Which operators carry a lower bound: two C–O π bonds and two lone pairs of Ni(CO)₄

Ni(CO)₄, tetrahedral at the metal. Bond lengths in Å: C2–O3 1.15. We keep 8 electrons in 6 atom-centred combinations of RHF/6-31G orbitals, and freeze the other 76. They are 1 = sp(C2), 2 = sp(C6), 3 = p(C2), 4 = p(O3), 5 = p′(C2), 6 = p′(O3).

Let a_p and b_p remove an up and a down electron from orbital p, and E_pq = a_p†a_q + b_p†b_q. Then H = Σ h_pq E_pq + ½ Σ (pq|rs) (E_pq E_rs − δ_qr E_ps) is defined by these rounded integrals, with h_pq = h_qp and (pq|rs) = (qp|rs) = (rs|pq). Any others are set to zero. That can drop small repulsion integrals. With that and the rounding, this H is only a model of the active space. Energies are in millihartree.
h11 = −3207, h22 = −2441, h33 = −3012, h44 = −3396, h55 = −2992, h66 = −3394, h12 = −62, h13 = −37, h14 = 4, h15 = −9, h16 = 1, h23 = −21, h24 = 10, h25 = −5, h26 = 2, h34 = −163, h35 = −5, h36 = 1, h45 = 1, h46 = −1, h56 = −169
(11|11) = 620, (11|22) = 240, (11|33) = 547, (11|44) = 303, (11|55) = 545, (11|66) = 303, (22|22) = 627, (22|33) = 219, (22|44) = 149, (22|55) = 214, (22|66) = 148, (33|33) = 613, (33|44) = 369, (33|55) = 550, (33|66) = 361, (44|44) = 827, (44|55) = 360, (44|66) = 743, (55|55) = 610, (55|66) = 368, (66|66) = 826
(12|12) = 2, (13|13) = 82, (15|15) = 81, (34|34) = 5, (35|35) = 31, (46|46) = 42, (56|56) = 5
(11|12) = 5, (11|23) = −10, (11|25) = −2, (11|34) = −8, (11|56) = −7, (22|12) = 3, (22|13) = 16, (22|15) = 4, (22|23) = 8, (22|25) = 2, (22|34) = −7, (22|56) = −7, (33|12) = 3, (33|23) = −15, (33|25) = −3, (44|23) = −9, (44|24) = 4, (44|25) = −2, (44|34) = −6, (44|56) = −4, (55|12) = 2, (55|23) = −13, (55|25) = −4, (55|56) = 2, (66|23) = −9, (66|24) = 4, (66|25) = −2, (66|34) = −5, (66|56) = −5
(13|14) = −4, (15|16) = −4, (34|56) = 4, (35|46) = 4

E₀ is the lowest energy of this finite-basis H for 8 electrons with total spin 0. ⟨H⟩ is linear in the moments γ_pq = ⟨E_pq⟩ and Γ(pq|rs) = ⟨E_pq E_rs⟩ − δ_qr γ_ps, the spin-free one- and two-electron reduced density matrices (RDMs). As H is real, we can take the state to be real, with γ_pq = γ_qp and Γ(pq|rs) = Γ(rs|pq) = Γ(qp|sr). Minimizing ⟨H⟩ over all values of the moments that meet a chosen set of necessary conditions is a semidefinite program, and gives a lower bound (the variational 2-RDM method, or bootstrap).

Our operators are the excitations E_pq, the triplet excitations M_pq = √6 b_p†a_q, the singlet pairs S_pq = b_q a_p + b_p a_q, the triplet pairs T_pq = √6 a_q a_p, the hole pairs S† and T†, and c_p = √2 a_p and c†. The square roots only clear fractions. Averaging a state over all directions of its spin leaves γ and Γ unchanged, so we always do so, for trial states too. Then γ and Γ determine the averages of our operators' products. Normal ordering gives
⟨E_pq†E_rs⟩ = δ_pr γ_qs + Γ(qp|rs)
⟨M_pq†M_rs⟩ = 3δ_pr γ_qs − Γ(qp|rs) − 2Γ(qs|rp)
⟨S_pq†S_rs⟩ = Γ(pr|qs) + Γ(ps|qr)
⟨T_pq†T_rs⟩ = Γ(pr|qs) − Γ(ps|qr)
For holes, add 2δ_pq w_rs + 2δ_rs w_pq − δ_ps w_rq − δ_rq w_ps to each Γ(pq|rs), where w = δ − γ.

The N-representability conditions that we impose are:
- Sum rules, two for the number of electrons and one for the total spin: Σ γ_pp = 8, Σ_r Γ(pq|rr) = 7γ_pq and Σ_r Γ(pr|rq) = −2γ_pq.
- Box bounds: 0 ≤ γ_pp ≤ 2, 0 ≤ Γ(pp|qq) ≤ 4, and any other γ is within ±1 and Γ within ±2.
- ⟨A†A⟩ ≥ 0 for each single operator A above.
- The square O†O has ⟨O†O⟩ ≥ 0 for every real combination O of the operators in a chosen basis, so that their moment matrix ⟨A†B⟩ is positive semidefinite. It has a block for each type of operator, and the constant 1 counts as type E. Complete blocks give the P (S, T), Q (S†, T†) and G (E, M) conditions.

This H is small enough to diagonalize, so we do that first. To make a trial state, we take the main kets of the exact lowest state, and optimize and round their amplitudes. This trial state, which we don't normalize, gives an upper bound. In its kets, pq creates the singlet pair a_p†b_q† + a_q†b_p†, and pp creates a_p†b_p†.
ψ = 100|11 22 44 66⟩ + 94|11 22 34 66⟩ + 94|11 22 44 56⟩ + 55|11 22 34 56⟩ + 44|11 22 33 66⟩ + 44|11 22 44 55⟩ + 16|11 22 33 56⟩ + 16|11 22 34 55⟩ + 13|11 23 44 66⟩ + 12|11 23 44 56⟩ − 11|11 24 33 66⟩ − 8|22 33 44 56⟩ − 8|22 34 55 66⟩ − 7|22 33 44 66⟩ − 7|22 44 55 66⟩ − 6|11 24 33 56⟩ + 5|11 23 44 55⟩ + 4|11 22 35 46⟩ − 4|22 33 44 55⟩ − 4|22 33 55 66⟩ + 3|11 22 33 55⟩ − 3|11 22 55 66⟩ + 3|11 25 44 66⟩ − 2|11 24 33 55⟩ + 2|11 25 34 66⟩ − 2|11 26 44 55⟩ − |11 26 34 55⟩
Its energy is U ≈ −15313.288, and its correlation energy, counted from the determinant of its most occupied natural orbitals, is 70. The orbitals hold 1.99, 1.98, 0.58, 1.45, 0.57 and 1.44 electrons, each rounded separately. By the gap we mean U minus the lower bound, and by a gain or loss a rise or fall of the lower bound. We also use E₀ to judge our progress and decide when to stop.

We start with all 157 operators in the basis. The bound is then −15316.78, and the gap is 3.49. Adding the T1 and T2 conditions as well, ⟨O†O + OO†⟩ ≥ 0 for every cubic O, would leave 0.826. The question is which of our operators the bound needs, if we let the gap grow to a limit of about 29. Choices are made before rounding, and ties or very near ties are broken arbitrarily. Gains, losses and computed bounds follow from the rounded gaps, so a very small gain or loss shows as zero. Moments, matrix entries, weights and other diagnostics are each rounded from unrounded values, so they can disagree in the last digits, or show as zero when small. Numbers are computed in floating point unless they are called proved. Proved bounds are rounded outwards, and the windows between them come from the printed numbers, as do percentages. By the minimizer we mean the optimal moments, taken near their analytic centre if they aren't unique.

Leaving aside the smallest blocks:
block | operators | gap without it | gap with no other block
E | 37 | 146.4 | 79.3
M | 36 | 4.29 | 227.8
S | 21 | 4.28 | 903
S† | 21 | 12.84 | 404
T | 15 | 3.49 | 1558
T† | 15 | 5.00 | 1165

The dual solution is a certificate: it writes ⟨H⟩ as the bound plus nonnegative terms, such as weighted squares. A term's slack is its value in ψ, so the slacks add up to the gap and show where the bound, or ψ, falls short. In a tight certificate, an operator's square can therefore have a large weight only if the operator nearly annihilates ψ. A certificate's split into squares isn't unique, so squares that we quote in different places can come from different splits.

These are some of the certificate's main squares:
weight | operator | slack
152 | M33 + M55 + 0.89 M66 + 0.88 M44 + … | 0.11
133 | E66 + 0.9 E44 − 0.69 E65 − 0.98 + … | 1.28
49 | S66† + 0.63 S56† + 0.25 S44† + 0.19 S55† + … | 0.11
45 | S44† + 0.66 S34† + 0.2 S33† + 0.14 S24† + … | 0.05
45 | T46† + 0.44 T45† + 0.44 T36† + 0.28 T35† + … | 0.06
44 | E43 + 0.82 E24 − 0.75 E44 + 0.61 E33 + … | 0.22
26 | T36† − T45† − 0.08 T25† + 0.03 T26† + … | 0.25
21 | E45 + 0.99 E63 + 0.66 E53 − 0.61 E46 + … | 0.12
The sum M33 + M44 is √6 times the spin-lowering operator of p(C2) and p(O3) together, whose spins largely cancel: its square averages to 0.070 in ψ, against 1.4 for M33 alone.
The operator E66 − 1.6 E65 takes an electron from the antibonding combination of p′(O3) and p′(C2), φ6 − 1.6φ5 (where φ_p is orbital p), which holds only 0.06 electrons. So its square averages to only 0.28 in ψ, against 2.4 for E66 alone.
The operator S66† + 0.6 S56† puts an electron into the bonding combination of p′(O3) and p′(C2), φ6 + 0.6φ5, which already holds 1.95 electrons. So its square averages to only 0.045 in ψ, against 0.16 for S66† alone.

We first remove the whole of blocks T, c and c†, which leaves a gap of 3.49. We then try removing each operator in turn, and drop E12, E13, E14, E15, E16, E21, E22, E25, E31, E41, E51, E61, M11, M14, M15, M16, M24, M26, M36, M45, M46, M54, M61, M62, M63, M64, S12, S13, S14, S15, S16, S25, S26, S35, S36, S45, S46, T12†, T13†, T14†, T15†, T16† and T24†, which add little. That leaves a gap of 3.63. From here we remove one operator at a time. Removing an operator is like adding an infinite ε to its diagonal entry in the moment matrix. As ε grows, the bound falls at the rate Z, the operator's diagonal entry in the certificate's Gram matrix. But Z shrinks as other operators take over, at first over the range r = −Z/(dZ/dε). So Zr is a rough guide to the loss. It is usually too low, and far too low if the others can't take over fully. One extra solve gives Z and r for every operator, from the interior-point solver's Hessian on the central path at a barrier weight of gap/200. The first time, we try every removal by solving again. After that we try the four with the least Zr, five at random, and those that lost least when last tried. We take the one that loses least, and the tables show it with a random sample of the others that we tried.

Next we remove these, with the gap after each: M41 → 3.63; M52 → 3.64; S22 → 3.64; M35 → 3.65; S24 → 3.66; M32 → 3.68; E62 → 3.69; the constant → 3.71; M42 → 3.74; S23 → 3.80; E42 → 3.87.

With 76 operators left, the gap is 3.87. We try 11 removals, and show 8.
operator | Z | r | Zr | loss
E64 | 14 | 0.012 | 0.17 | 0.35
M13 | 1.0 | 0.034 | 0.034 | 0.13
M31 | 0.48 | 0.18 | 0.086 | 0.46
S11 | 0.14 | 1.7 | 0.24 | 0.45
S66 | 0.60 | 0.13 | 0.078 | 0.13
S13† | 27 | 0.0040 | 0.11 | 3.89
S14† | 4.9 | 0.010 | 0.049 | 3.52
T23† | 65 | 0.0023 | 0.15 | 0.06
We remove T23†, which puts a triplet pair into sp(C6) and p(C2). That makes E26 matter more: its loss rises from 0.17 to 0.34.
The new minimizer has γ33 = 0.585 (0.579 in ψ) and γ35 = 0.009 (0.003 in ψ; coefficient −10 in ⟨H⟩, counting every term with this moment). For A = T23† and B = T25†,
⟨A†A⟩ = 6 − 3γ22 − 3γ33 + Γ(22|33) − Γ(23|32) = 0
⟨A†B⟩ = −3γ35 + Γ(22|35) − Γ(23|52) = −0.020, ⟨B†B⟩ = 6 − 3γ22 − 3γ55 + Γ(22|55) − Γ(25|52) = 0.05
So O = A + 0.3B has ⟨O†O⟩ = −0.0075, against 0.00054 in ψ.

With 75 operators left, the gap is 3.93. We try 10 removals, and show 8.
operator | Z | r | Zr | loss
E23 | 15 | 0.0028 | 0.042 | 0.22
E26 | 91 | 0.0029 | 0.26 | 0.34
E32 | 0.19 | 1.1 | 0.21 | 0.38
M13 | 1.1 | 0.034 | 0.037 | 0.13
M53 | 0.028 | 1.0 | 0.028 | 0.08
S24† | 51 | 0.0028 | 0.14 | 2.02
S36† | 11 | 0.024 | 0.26 | 2.81
T56† | 51 | 0.0016 | 0.082 | 0.54
We remove M53, which moves an electron from p(C2) to p′(C2) and flips its spin.
The new minimizer has Γ(15|33) = −1.06 (0.00 in ψ; coefficient 0 in ⟨H⟩), γ33 = 0.59, Γ(11|33) = 1.15, Γ(13|31) = −0.58, Γ(13|35) = 1.04, Γ(33|55) = 0.25 and Γ(35|53) = −0.15. For O = M13 − 0.5 M53,
⟨O†O⟩ = [3γ33 − 2Γ(11|33) − Γ(13|31)] + 0.25[3γ33 − 2Γ(33|55) − Γ(35|53)] + [Γ(13|35) + 2Γ(15|33)] = 0.05 + 0.36 − 1.08 = −0.67, against 0.38 in ψ.

Next we remove M13, which leaves a gap of 4.07.

With 73 operators left, the gap is 4.07. We try 14 removals, and show 8.
operator | Z | r | Zr | loss
E26 | 88 | 0.0030 | 0.26 | 0.33
E44 | 89 | 0.063 | 5.6 | 17.45
M12 | 2.3 | 0.070 | 0.16 | 1.49
S44 | 0.71 | 0.15 | 0.11 | 0.21
S66 | 0.64 | 0.13 | 0.083 | 0.13
S14† | 4.8 | 0.010 | 0.048 | 10.09
S16† | 5.1 | 0.0079 | 0.040 | 10.09
S24† | 41 | 0.0027 | 0.11 | 8.70
We remove S66, which takes a singlet pair from p′(O3).

With 72 operators left, the gap is 4.20. We try 15 removals, and show 7.
operator | Z | r | Zr | loss
E24 | 74 | 0.0036 | 0.27 | 0.43
E52 | 0.12 | 0.50 | 0.060 | 0.18
M34 | 1.2 | 0.26 | 0.31 | 0.63
M66 | 92 | 0.0077 | 0.71 | 0.49
S44 | 0.70 | 0.15 | 0.11 | 0.20
S14† | 5.1 | 0.010 | 0.051 | 10.08
S16† | 4.8 | 0.0084 | 0.040 | 10.08
We remove E52, which moves an electron from sp(C6) to p′(C2).

Next we remove S44, which leaves a gap of 4.53.

With 70 operators left, the gap is 4.53. We try 12 removals, and show 6.
operator | Z | r | Zr | loss
E23 | 22 | 0.0026 | 0.057 | 0.26
E32 | 0.20 | 1.1 | 0.22 | 0.42
E36 | 3.2 | 0.057 | 0.18 | 0.21
E54 | 1.8 | 0.092 | 0.17 | 0.24
E56 | 10 | 0.24 | 2.4 | 4.29
S56 | 0.92 | 0.21 | 0.19 | 0.41
We remove E36, which moves an electron from p′(O3) to p(C2).
The new minimizer has Γ(35|54) = −0.237 (−0.228 in ψ; coefficient 0 in ⟨H⟩) and Γ(35|53) = −0.156 (−0.138 in ψ; coefficient 31 in ⟨H⟩). For A = E45, B = E35, C = E36 and D = E64,
⟨A†A⟩ = γ55 + Γ(45|54) = 0.1435
⟨A†B⟩ = Γ(35|54) = −0.2367, ⟨B†B⟩ = γ55 + Γ(35|53) = 0.4151
⟨A†C⟩ = Γ(36|54) = −0.2891, ⟨B†C⟩ = γ56 + Γ(35|63) = 0.5895, ⟨C†C⟩ = γ66 + Γ(36|63) = 1.006
⟨A†D⟩ = Γ(45|46) = 0.018, ⟨B†D⟩ = Γ(35|46) = 0.014, ⟨C†D⟩ = Γ(36|46) = 0.013, ⟨D†D⟩ = γ44 + Γ(46|64) = 0.42
So O = A + 0.9B − 0.25C − 0.1D has ⟨O†O⟩ = −0.0054, against 0.0035 in ψ.

Next we remove these, with the gap after each: E46 → 4.98; E26 → 5.27; E54 → 5.49; E64 → 5.78; S11 → 5.99; E24 → 6.33.

With 63 operators left, the gap is 6.33. We try 14 removals, and show 8.
operator | Z | r | Zr | loss
E11 | 31 | 0.17 | 5.3 | 8.61
E23 | 17 | 0.0039 | 0.066 | 0.11
E32 | 0.34 | 1.0 | 0.34 | 0.85
M44 | 85 | 0.010 | 0.85 | 1.09
M51 | 0.068 | 2.3 | 0.16 | 0.40
S34 | 0.63 | 0.44 | 0.28 | 0.85
S44† | 61 | 0.063 | 3.8 | 93.1
T56† | 46 | 0.0014 | 0.064 | 0.99
We remove E23, which moves an electron from p(C2) to sp(C6).
The new minimizer has Γ(23|35) = −0.031 (−0.007 in ψ; coefficient 0 in ⟨H⟩) and Γ(23|32) = −0.547 (−0.543 in ψ; coefficient 0 in ⟨H⟩). For A = E23, B = E43, C = E53 and D = E55,
⟨A†A⟩ = γ33 + Γ(23|32) = 0.0407
⟨A†B⟩ = Γ(23|34) = 0.197, ⟨B†B⟩ = γ33 + Γ(34|43) = 1.03
⟨A†C⟩ = Γ(23|35) = −0.031, ⟨B†C⟩ = Γ(34|53) = 0.07, ⟨C†C⟩ = γ33 + Γ(35|53) = 0.42
⟨A†D⟩ = Γ(23|55) = 0.120, ⟨B†D⟩ = Γ(34|55) = 0.42, ⟨C†D⟩ = γ35 + Γ(35|55) = 0.11, ⟨D†D⟩ = γ55 + Γ(55|55) = 0.66
So O = A − 0.16B + 0.1C − 0.1D has ⟨O†O⟩ = −0.0064, against 0.0055 in ψ.

With 62 operators left, the gap is 6.44. We try 20 removals, and show 7.
operator | Z | r | Zr | loss
M51 | 0.062 | 2.3 | 0.14 | 0.40
S14† | 9.4 | 0.010 | 0.094 | 13.78
S33† | 6.2 | 0.41 | 2.5 | 163.9
S35† | 4.1 | 0.11 | 0.45 | 1.38
T26† | 7.3 | 0.019 | 0.14 | 15.22
T34† | 43 | 0.0023 | 0.10 | 0.99
T56† | 47 | 0.0015 | 0.071 | 0.98
We remove M51, which moves an electron from sp(C2) to p′(C2) and flips its spin.
The new minimizer has Γ(13|25) = −0.31 (0.00 in ψ; coefficient 0 in ⟨H⟩). For A = M23, B = M33 and C = M51,
⟨A†A⟩ = 3γ33 − 2Γ(22|33) − Γ(23|32) = 0.027
⟨A†B⟩ = −3Γ(23|33) = −0.178, ⟨B†B⟩ = 3γ33 − 3Γ(33|33) = 1.48
⟨A†C⟩ = −2Γ(13|25) − Γ(15|23) = 0.322, ⟨B†C⟩ = −2Γ(13|35) − Γ(15|33) = 0.00, ⟨C†C⟩ = 3γ11 − 2Γ(11|55) − Γ(15|51) = 4.27
So O = A + 0.1B − 0.1C has ⟨O†O⟩ = −0.016, against 0.044 in ψ.

Next we remove M31, which leaves a gap of 7.27.

With 60 operators left, the gap is 7.27. We try 13 removals, and show 7.
operator | Z | r | Zr | loss
E53 | 3.1 | 0.064 | 0.20 | 0.65
S34 | 0.68 | 0.43 | 0.29 | 0.84
S15† | 33 | 0.0032 | 0.11 | 22.8
S16† | 10 | 0.013 | 0.13 | 22.25
S25† | 142 | 0.057 | 8.1 | 15.91
T25† | 48 | 0.076 | 3.6 | 1.72
T56† | 46 | 0.0017 | 0.078 | 1.02
We remove E53, which moves an electron from p(C2) to p′(C2).
The new minimizer has Γ(36|45) = −0.03 (0.01 in ψ; coefficient 0 in ⟨H⟩). For A = E45, B = E63, C = E53 and D = E35,
⟨A†A⟩ = γ55 + Γ(45|54) = 0.157
⟨A†B⟩ = Γ(36|45) = −0.033, ⟨B†B⟩ = γ33 + Γ(36|63) = 0.157
⟨A†C⟩ = Γ(35|45) = −0.018, ⟨B†C⟩ = Γ(35|63) = −0.254, ⟨C†C⟩ = γ33 + Γ(35|53) = 0.43
⟨A†D⟩ = Γ(35|54) = −0.251, ⟨B†D⟩ = Γ(35|36) = 0.022, ⟨C†D⟩ = Γ(35|35) = −0.012, ⟨D†D⟩ = γ55 + Γ(35|53) = 0.41
So O = A + B + 0.6C + 0.5D has ⟨O†O⟩ = −0.057, against 0.021 in ψ.

Next we remove these, with the gap after each: S34 → 8.49; M56 → 9.45.

With 57 operators left, the gap is 9.45. We try 14 removals, and show 6.
operator | Z | r | Zr | loss
M22 | 74 | 0.0053 | 0.39 | 0.88
M65 | 14 | 0.027 | 0.38 | 0.25
S15† | 48 | 0.0028 | 0.13 | 23.2
T34† | 39 | 0.0039 | 0.15 | 2.66
T46† | 57 | 0.10 | 5.7 | 18.44
T56† | 45 | 0.0023 | 0.10 | 2.60
We remove M65, which moves an electron from p′(C2) to p′(O3) and flips its spin. That makes M55 matter more: its loss rises from 1.34 to 2.69.
The new minimizer has Γ(15|52) = 0.19 (0.00 in ψ; coefficient 0 in ⟨H⟩). For A = M65, B = M12 and C = M55,
⟨A†A⟩ = 3γ55 − 2Γ(55|66) − Γ(56|65) = 0.22
⟨A†B⟩ = −Γ(12|56) − 2Γ(16|52) = 0.001, ⟨B†B⟩ = 3γ22 − 2Γ(11|22) − Γ(12|21) = 0.05
⟨A†C⟩ = −3Γ(55|56) = −0.57, ⟨B†C⟩ = −Γ(12|55) − 2Γ(15|52) = −0.19, ⟨C†C⟩ = 3γ55 − 3Γ(55|55) = 1.49
So O = A + 0.8B + 0.5C has ⟨O†O⟩ = −0.10, against 0.050 in ψ.

With 56 operators left, the gap is 9.70. We try 12 removals, and show 7.
operator | Z | r | Zr | loss
E56 | 7.6 | 0.26 | 2.0 | 3.28
M21 | 10 | 0.20 | 2.0 | 82.6
M34 | 1.5 | 0.22 | 0.33 | 1.55
M44 | 64 | 0.0042 | 0.27 | 0.82
T26† | 10 | 0.025 | 0.25 | 17.77
T34† | 38 | 0.0041 | 0.16 | 2.65
T56† | 41 | 0.0027 | 0.11 | 2.55
We remove M44, which flips the spin in p(O3).
The new minimizer has Γ(24|43) = −0.30 (−0.23 in ψ; coefficient 0 in ⟨H⟩). For A = M23, B = M44 and C = M33,
⟨A†A⟩ = 3γ33 − 2Γ(22|33) − Γ(23|32) = 0.033
⟨A†B⟩ = −Γ(23|44) − 2Γ(24|43) = 0.255, ⟨B†B⟩ = 3γ44 − 3Γ(44|44) = 1.48
⟨A†C⟩ = −3Γ(23|33) = −0.190, ⟨B†C⟩ = −Γ(33|44) − 2Γ(34|43) = −1.44, ⟨C†C⟩ = 3γ33 − 3Γ(33|33) = 1.48
So O = A − 0.5B − 0.4C has ⟨O†O⟩ = −0.039, against 0.014 in ψ.

Next we remove these, with the gap after each: M22 → 10.77; E63 → 12.27; E45 → 12.81.

With 52 operators left, the gap is 12.81. We try 14 removals, and show 7.
operator | Z | r | Zr | loss
E56 | 7.4 | 0.27 | 2.0 | 3.47
M12 | 2.8 | 0.072 | 0.20 | 2.56
M34 | 1.5 | 0.35 | 0.53 | 1.51
M66 | 10 | 0.069 | 0.69 | 1.74
S56 | 2.4 | 0.50 | 1.2 | 3.87
S12† | 155 | 0.0050 | 0.78 | 162.7
S16† | 12 | 0.018 | 0.22 | 64.3
We remove M34, which moves an electron from p(O3) to p(C2) and flips its spin. That makes T36† matter more: its loss rises from 3.98 to 5.32.
The new minimizer has Γ(13|32) = 0.18 (0.00 in ψ; coefficient 0 in ⟨H⟩). For A = M12, B = M33, C = M21 and D = M34,
⟨A†A⟩ = 3γ22 − 2Γ(11|22) − Γ(12|21) = 0.07
⟨A†B⟩ = −Γ(12|33) − 2Γ(13|32) = −0.18, ⟨B†B⟩ = 3γ33 − 3Γ(33|33) = 1.49
⟨A†C⟩ = −3Γ(12|12) = 0.00, ⟨B†C⟩ = −Γ(12|33) − 2Γ(13|32) = −0.18, ⟨C†C⟩ = 3γ11 − 2Γ(11|22) − Γ(12|21) = 0.09
⟨A†D⟩ = −Γ(12|43) − 2Γ(13|42) = 0.06, ⟨B†D⟩ = 3γ34 − 3Γ(33|34) = 1.89, ⟨C†D⟩ = −Γ(12|34) − 2Γ(14|32) = 0.06, ⟨D†D⟩ = 3γ44 − 2Γ(33|44) − Γ(34|43) = 2.80
So O = A + B + 0.9C − 0.7D has ⟨O†O⟩ = −0.48, against 0.27 in ψ.

Next we remove these, with the gap after each: M12 → 15.87; M43 → 18.56; M66 → 21.10; E56 → 24.17.

With 47 operators left, the gap is 24.17. We try 16 removals, and show 6.
operator | Z | r | Zr | loss
M25 | 3.3 | 0.13 | 0.43 | 18.0
S33 | 4.2 | 0.65 | 2.7 | 22.1
S56 | 1.0 | 1.3 | 1.3 | 2.89
S16† | 17 | 0.018 | 0.31 | 116.1
S23† | 220 | 0.33 | 73 | 199.2
T36† | 22 | 0.34 | 7.5 | 7.5
We remove S56, which takes a singlet pair from p′(C2) and p′(O3).
The new minimizer has Γ(35|36) = 0.35 (0.00 in ψ; coefficient 0 in ⟨H⟩), Γ(35|35) = −0.14 (0.00 in ψ; coefficient 31 in ⟨H⟩), Γ(33|33) = 0.14, Γ(55|55) = 0.14, Γ(55|56) = 0.16, Γ(55|66) = 0.64 and Γ(56|65) = 0.51. For O = S33 + 0.7 S55 − 0.6 S56,
⟨O†O⟩ = 2Γ(33|33) + 0.98Γ(55|55) + 0.36[Γ(55|66) + Γ(56|65)] + 2.8Γ(35|35) − 2.4Γ(35|36) − 1.68Γ(55|56) = 0.28 + 0.14 + 0.41 − 0.39 − 0.84 − 0.27 = −0.67, against 0.30 in ψ.

Every removal that we try now would take the gap past our limit, so we stop. A check of all the removals shows that the cheapest, of E32, would raise it to 30.4. We end with these 46 operators, for which the bound is −15340.35 and the gap is 27.06:
Complete blocks: S†
Block E: E11, E32, E33, E34, E35, E43, E44, E55, E65, E66
Block M: M21, M23, M25, M33, M55
Block S: S33, S55
Block T†: T25†, T26†, T34†, T35†, T36†, T45†, T46†, T56†

Losses don't add. Two operators that can stand in for each other lose more together than the sum, and two that need each other lose less. We try a random 40 of the 623 pairs that share an orbital or a block. These are the three that lose most relative to the sum, the two that lose least, and two more at random:
A | B | without A | without B | without both
E33 | S36† | 51.7 | 51.4 | 144.7
E34 | S14† | 10.6 | 156.4 | 189.4
E65 | S16† | 46.9 | 116.2 | 239.5
E66 | T56† | 52.3 | 14.3 | 67.0
M55 | S25† | 9.4 | 173.5 | 230.9
S13† | S15† | 100.6 | 95.8 | 110.8
T25† | T35† | 7.2 | 10.2 | 10.3

The sum-of-squares certificate for the conditions that we chose, rounded to rational numbers and verified in exact arithmetic, proves E₀ ≥ −15340.35. These are some of its main squares:
weight | operator | slack
238 | S23† + 0.12 S33† + 0.1 S24† + 0.09 S13† + … | 0.2
200 | S46† + 0.34 S45† + 0.17 S36† + 0.08 S35† + … | 0.4
133 | E44 − 0.61 E65 − 0.58 E55 + 0.55 E66 + … | 5.5
104 | T46† + 0.58 T45† + 0.16 T35† + 0.12 T36† + … | 0.5
36 | E43 + 0.61 E33 − 0.43 E65 − 0.42 E55 + … | 1.9
23 | T36† − 0.81 T45† + 0.18 T35† + … | 0.5
The operator S24† + 0.6 S23† puts an electron into the bonding combination of p(O3) and p(C2), φ4 + 0.6φ3, which already holds 1.95 electrons. So its square averages to only 0.0010 in ψ, against 0.013 for S24† alone.

With the trial state, we have proved −15340.35 ≤ E₀ ≤ −15313.28, a window of 27.07, or 39% of ψ's correlation energy. Our earlier diagonalization gave E₀ ≈ −15313.92, so the lower bound is off by 26.43 and the upper by 0.64.